³⁴S in Elliott's model with Majorana exchange and spin–orbit coupling: Casimir bounds

³⁴S is modelled as eight protons and ten neutrons in the sd shell, a finite basis of six oscillator orbitals, outside ¹⁶O. In MeV,
H = −0.02 Q·Q − 0.2 M − Σl·s,
where Q = Σ √(16π/5) r²Y₂ is Elliott's quadrupole operator within the shell (oscillator length 1), M sums the exchange of positions over all pairs, and Σl·s is the spin–orbit coupling. Bound the ground-state energy E.

Bounds are rounded outwards (lower ones down, upper ones up). Gaps come from the printed numbers.

E is at least the sum of the terms' separate minima, which group theory bounds. Q·Q = 4C − 3L(L + 1) ≤ 4C, with the SU(3) Casimir C = λ² + μ² + λμ + 3λ + 3μ. The orbital symmetry is a Young diagram of 18 boxes, with at most four columns (for the four spin–isospin states), the first two holding at least 10. Its greatest C comes from giving its rows to orbitals (n_z, n_x, n_y) in an extreme order, with λ = Σ(n_z − n_x) and μ = Σ(n_x − n_y). For [4 4 4 4 2],
4·(2,0,0) + 4·(1,1,0) + 4·(1,0,1) + 4·(0,2,0) + 2·(0,1,1) = (16, 14, 6), so (λ, μ) = (2, 8) and C = 114.
M is fixed by the diagram, as pairs in a row minus pairs in a column: 25 − 32 = −7.
The best eight of the nine diagrams are:
diagram | quanta | (λ, μ) | C | M | −0.08 C − 0.2 M
[4 4 4 4 2] | (16, 14, 6) | (2, 8) | 114 | −7 | −7.72
[4 4 4 3 3] | 4·(2,0,0) + 4·(1,1,0) + 4·(0,2,0) + 3·(1,0,1) + 3·(0,1,1) = (15, 15, 6) | (0, 9) | 108 | −9 | −6.84
[4 4 4 4 1 1] | 4·(2,0,0) + 4·(1,1,0) + 4·(1,0,1) + 4·(0,2,0) + (0,1,1) + (0,0,2) = (16, 13, 7) | (3, 6) | 90 | −9 | −5.4
[4 4 4 3 2 1] | 4·(2,0,0) + 4·(1,1,0) + 4·(0,2,0) + 3·(1,0,1) + 2·(0,1,1) + (0,0,2) = (15, 14, 7) | (1, 7) | 81 | −12 | −4.08
[4 4 3 3 3 1] | 4·(2,0,0) + 4·(1,1,0) + 3·(1,0,1) + 3·(0,2,0) + 3·(0,1,1) + (0,0,2) = (15, 13, 8) | (2, 5) | 60 | −15 | −1.8
[4 4 4 2 2 2] | 4·(2,0,0) + 4·(1,1,0) + 4·(1,0,1) + 2·(0,2,0) + 2·(0,1,1) + 2·(0,0,2) = (16, 10, 10) | (6, 0) | 54 | −15 | −1.32
[4 4 3 3 2 2] | 4·(2,0,0) + 4·(1,1,0) + 3·(1,0,1) + 3·(0,2,0) + 2·(0,1,1) + 2·(0,0,2) = (15, 12, 9) | (3, 3) | 45 | −17 | −0.2
[4 3 3 3 3 2] | 4·(2,0,0) + 3·(1,1,0) + 3·(1,0,1) + 3·(0,2,0) + 3·(0,1,1) + 2·(0,0,2) = (14, 12, 10) | (2, 2) | 24 | −21 | 2.28

Next, l·s is 1 in d5/2, 0 in s1/2 and −3/2 in d3/2. Filling in that order with protons and with neutrons, Σl·s ≤ [6·1 + 2·0] + [6·1 + 2·0 + 2·(−3/2)] = 9. Together, E ≥ −7.72 − 1·9 = −16.72 MeV.

The density-matrix conditions DQG (⟨O†O⟩ ≥ 0 for O quadratic in the nucleon operators) and T1, T2 (⟨O†O + OO†⟩ ≥ 0 for cubic O), averaged over isospin with ⟨T²⟩ ≥ 2, treat the terms together. The caps Q·Q ≤ 456, M ≤ −7 and Σl·s ≤ 9 can be added to them. Gaps to the best upper bound are shares of the quadrupole energy's cap, 9.12 MeV, and the relaxations' means are uncertified.
method | bound | gap | ⟨Q·Q⟩ | ⟨M⟩ | ⟨Σl·s⟩ | time
separate minima | ≥ −16.72 | 72% | – | – | – | –
DQG | ≥ −11.30 | 13% | 421.94 | −7.80 | 4.41 | 70 ms
DQG, caps | ≥ −11.30 | 13% | 421.94 | −7.80 | 4.41 | 80 ms
DQG, T1, T2 | ≥ −10.81 | 7.1% | 378.44 | −8.22 | 4.88 | 0.6 s
DQG, T1, T2, caps | ≥ −10.81 | 7.1% | 378.44 | −8.22 | 4.88 | 0.7 s
Hartree–Fock | ≤ −8.87 | – | 267.33 | −10.25 | 5.58 | 90 ms
diagonalization | ≤ −10.16 | – | 316.28 | −9.70 | 5.78 | 0.6 s

With T1 and T2, the caps add nothing to these digits. In the best trial state, the terms fall short of their caps by 0.02·(456 − 316.28) ≈ 2.79 MeV (Q·Q), 0.2·(−7 − (−9.70)) ≈ 0.54 MeV (M) and 1·(9 − 5.78) ≈ 3.22 MeV (Σl·s). In all, −10.81 ≤ E ≤ −10.16 MeV, with the lower bound from the row for DQG, T1 and T2, whose own certificate isn't printed.